Building a superpotential for an exponential wall, one function at a time

In the continuum in three dimensions, H = −∇² + V(r) (ħ = 1, mass ½), with V(r) = 4e^r. Bound the lowest level E with ℓ = 0 and with ℓ = 1 by factorizing H. Errors are relative to the kinetic energy.

Bounds are rounded outwards (lower ones down, upper ones up). Errors come from the printed numbers, unless stated otherwise.

For ℓ = 0 and any φ(r), let A = d/dr − 1/r + φ. On reduced radial functions H = A†A + L, where L = V + φ′ + 2φ/r − φ², so E ≥ inf L (Barta), as A†A ≥ 0. If the solution of Au = 0 has a finite norm and energy, it gives the upper bound ⟨L⟩. Maximizing inf L is a convex problem. Of 27 candidate terms, each step adds the one that does best and can be rounded and proved in interval arithmetic, with near ties going to the shorter formula. A few of the others, picked by rank, are compared with it, using unrounded and uncertified optima. The tables give each step's bounds, L at a few radii, and the time to round and prove the lower bound. Errors are measured from the middle of the node count's interval.

1. Alone, r/√(4 + r²) leaves an error of 12%. Using r/(4 + r²) instead would make it 1.3 times as large, and using r e^(−0.25r²) instead would make it 1.5 times as large. With φ = 5.3r/√(4 + r²), L = 4e^r + 15.9/√(4 + r²) − 28.09r²/(4 + r²) − 5.3r²/(4 + r²)^(3/2) ≥ 11.88, tightest at r ≈ 1.0. Here u = r exp(−5.3√(4 + r²)).
2. Adding e^(−5r) removes 44% of the error. That gain would be about as large with r e^(−25r²), 94% with 1/√r and 74% with r/√(0.04 + r²). With φ = 4.9r/√(4 + r²) + 0.2e^(−5r), L = 4e^r + 14.7/√(4 + r²) − 24.01r²/(4 + r²) − 4.9r²/(4 + r²)^(3/2) + 0.4e^(−5r)/r − e^(−5r) − 1.96r e^(−5r)/√(4 + r²) − 0.04e^(−10r) ≥ 12.07, tightest at r ≈ 0.32 and 0.79. Here u = r exp(0.04e^(−5r) − 4.9√(4 + r²)).
3. Adding r e^(−0.25r²) removes 55% of the error. That gain would be 79% as large with r/(4 + r²), 17% with a constant and under 1% with 1/r. With φ = 7.6r/√(4 + r²) + 0.2e^(−5r) − 1.33r e^(−0.25r²), φ′ = 30.4/(4 + r²)^(3/2) − e^(−5r) + 0.665(r² − 2)e^(−0.25r²) and L ≥ 12.2, tightest at r ≈ 0.29 and 1.0.
4. Adding r e^(−2r) removes 96% of the error. That gain would be 98% as large with r/√(0.25 + r²). With φ = 9.2r/√(4 + r²) + 0.0006e^(−5r) − 2.314r e^(−0.25r²) + 0.476r e^(−2r), φ′ = 36.8/(4 + r²)^(3/2) − 0.003e^(−5r) + 1.157(r² − 2)e^(−0.25r²) + 0.476(1 − 2r)e^(−2r) and L ≥ 12.3029, tightest at r ≈ 0.13, 0.52 and 1.1.

A validated node count gives 12.307673 < E < 12.307674, with a kinetic energy near 3.61.
step | lower | error | upper | error | L(0.1) | L(0.4) | L(0.7) | L(1.1) | L(2) | time
1 | 11.88 | 12% | 12.325 | 0.48% | 12.28 | 12.58 | 12.22 | 11.92 | 20.20 | 10 ms
2 | 12.07 | 6.6% | 12.366 | 1.6% | 13.44 | 12.11 | 12.09 | 12.38 | 21.88 | 20 ms
3 | 12.2 | 3.0% | 12.3105 | 0.078% | 13.51 | 12.26 | 12.30 | 12.21 | 16.46 | 40 ms
4 | 12.3029 | 0.13% | 12.30781 | 0.0038% | 12.3038 | 12.3032 | 12.3036 | 12.3034 | 13.593 | 90 ms

Refitting without one term multiplies the final unrounded error by 98 (r/√(4 + r²)), 1.1 (e^(−5r)), 42 (r e^(−0.25r²)) and 22 (r e^(−2r)). At step 3 the dual optimum (uncertified), the lowest-energy distribution that these terms can't rule out, puts probabilities 0.45 and 0.55 at r ≈ 0.295 and 1.04. Its ⟨r⟩ ≈ 0.705 and ⟨V⟩ ≈ 8.64 compare with the true 0.727 and 8.70.

For ℓ = 1, L = V + φ′ + 4φ/r − φ².

1. Alone, r/√(4 + r²) leaves an error of 8.5%. Using r/(4 + r²) instead would make it 1.9 times as large, and using r e^(−0.5r) instead would make it 2.3 times as large. With φ = 5.1r/√(4 + r²), L = 4e^r + 25.5/√(4 + r²) − 26.01r²/(4 + r²) − 5.1r²/(4 + r²)^(3/2) ≥ 16.61, tightest at r ≈ 1.0. Here u = r² exp(−5.1√(4 + r²)).
2. Adding r e^(−0.25r²) removes 28% of the error. That gain would be 71% as large with r/(4 + r²). With φ = 7r/√(4 + r²) − 0.94r e^(−0.25r²), L = 4e^r + 35/√(4 + r²) − 49r²/(4 + r²) − 7r²/(4 + r²)^(3/2) − 4.7e^(−0.25r²) + 0.47r²e^(−0.25r²) + 13.16r²e^(−0.25r²)/√(4 + r²) − 0.8836r²e^(−0.5r²) ≥ 16.75, tightest at r ≈ 1.2. Here u = r² exp(−7√(4 + r²) − 1.88e^(−0.25r²)).
3. Adding r e^(−r) removes 97% of the error. That gain would be 98% as large with r/√(0.04 + r²). With φ = 9.6r/√(4 + r²) − 2.73r e^(−0.25r²) + 0.551r e^(−r), φ′ = 38.4/(4 + r²)^(3/2) + 1.365(r² − 2)e^(−0.25r²) + 0.551(1 − r)e^(−r) and L ≥ 17.104, tightest at r ≈ 0, 0.84 and 1.4.

A validated node count gives 17.116676 < E < 17.116677, with a kinetic energy near 5.99.
step | lower | error | upper | error | L(0.3) | L(0.65) | L(0.95) | L(1.3) | L(2) | time
1 | 16.61 | 8.5% | 17.25 | 2.2% | 17.38 | 17.07 | 16.65 | 17.01 | 24.67 | 10 ms
2 | 16.75 | 6.1% | 17.135 | 0.31% | 17.49 | 17.33 | 16.91 | 16.83 | 21.52 | 30 ms
3 | 17.104 | 0.21% | 17.11689 | 0.0036% | 17.166 | 17.113 | 17.106 | 17.109 | 17.748 | 80 ms

These factorizations alone put the excitation energy between 4.796 and 4.814.